The Neumann gap of a dodecomino

· · · · A ·
· · B C D E
· · F G · ·
· H I · · ·
J K L · · ·

With ∂ψ/∂n = 0 on the boundary of these 12 unit squares, the continuum −∇² has λ₁ = 0. Bound λ₂. Does the Payne–Weinberger bound for convex regions survive?

Bounds are rounded outwards (lower ones down, upper ones up). Widths and ratios come from the printed bounds.

Let m be the mean of ψ on a square. Over adjacent pairs, Σ(m − m′)² ≤ ∫|∇ψ|², and the variance within the squares is at most ∫|∇ψ|²/π². Adding the variances between and within them gives 1/λ₂ ≤ 1/a + 1/π², where a is the gap of the squares' graph Laplacian.

Dropping CG and KL leaves a tree. Join every pair of squares by its path. By Cauchy–Schwarz, 12/a is at most the largest total length of the paths through one link.

link | smaller side | sizes | each side's summed distances to it | total length
BF | ABCDE | 5, 7 | 9, 13 | 5×7 + 7×9 + 5×13 = 163
FI | HIJKL | 5, 7 | 7, 15 | 5×7 + 7×7 + 5×15 = 159
BC | ACDE | 4, 8 | 5, 20 | 4×8 + 8×5 + 4×20 = 152
CD | ADE | 3, 9 | 2, 28 | 3×9 + 9×2 + 3×28 = 129
HI | HJK | 3, 9 | 3, 23 | 3×9 + 9×3 + 3×23 = 123
HK | JK | 2, 10 | 1, 32 | 2×10 + 10×1 + 2×32 = 94
JK | J | 1, 11 | 0, 42 | 11 + 42 = 53
AD | A | 1, 11 | 0, 38 | 11 + 38 = 49
DE | E | 1, 11 | 0, 38 | 11 + 38 = 49
IL | L | 1, 11 | 0, 28 | 11 + 28 = 39
FG | G | 1, 11 | 0, 26 | 11 + 26 = 37

So a ≥ 12/163 and λ₂ ≥ 0.0730. The full Laplacian has the diagonal (1, 2, 3, 3, 1, 3, 2, 2, 3, 1, 3, 2). With 0.133 taken off it, the pivots are 0.867, 1.87, 2.33, 1.28, 0.089, 1.81, −2.14, 1.87, 2.34, 0.867, 1.06, 0.0091. Only G's is negative, so a > 0.133 and λ₂ ≥ 0.131. From above, try a bilinear ψ with these corner values:

  ·   ·   ·   ·  21  20   ·
  ·   ·   6   8  17  21  23
  ·   ·   3   5  11  21  23
  · −16  −9  −2   5   ·   ·
−22 −18 −15 −14   ·   ·   ·
−21 −20 −18 −17   ·   ·   ·

Summed from A to L, ∫|∇ψ|² = (52 + 78 + 468 + 384 + 24 + 688 + 508 + 262 + 618 + 48 + 76 + 60)/6 = 1633/3, ∫ψ² = (14062 + 1128 + 4014 + 11208 + 17436 + 358 + 1066 + 7696 + 3900 + 14784 + 11380 + 9246)/36 = 48139/18 and ∫ψ = 1/2. Without its mean, ψ gives λ₂ ≤ 0.204. On triangles of diameter h, Crouzeix–Raviart elements with Liu's correction, and conforming linear ones, give these lower and upper bounds:

h | edges | lower | upper | width/upper | time
1 | 83 | 0.153 | 0.206 | 26% | 6 ms
1/2 | 310 | 0.165 | 0.186 | 11% | 10 ms
1/4 | 1196 | 0.1704 | 0.1784 | 4.5% | 30 ms
1/8 | 4696 | 0.1726 | 0.1758 | 1.8% | 0.2 s (also bounding λ₃ to λ₆)

The farthest corners are 6 apart across and 4 in height. For a convex region, Payne and Weinberger would give λ₂ ≥ π²/52 ≥ 0.189. Here that is false: it is 1.08 times the upper bound 0.1758.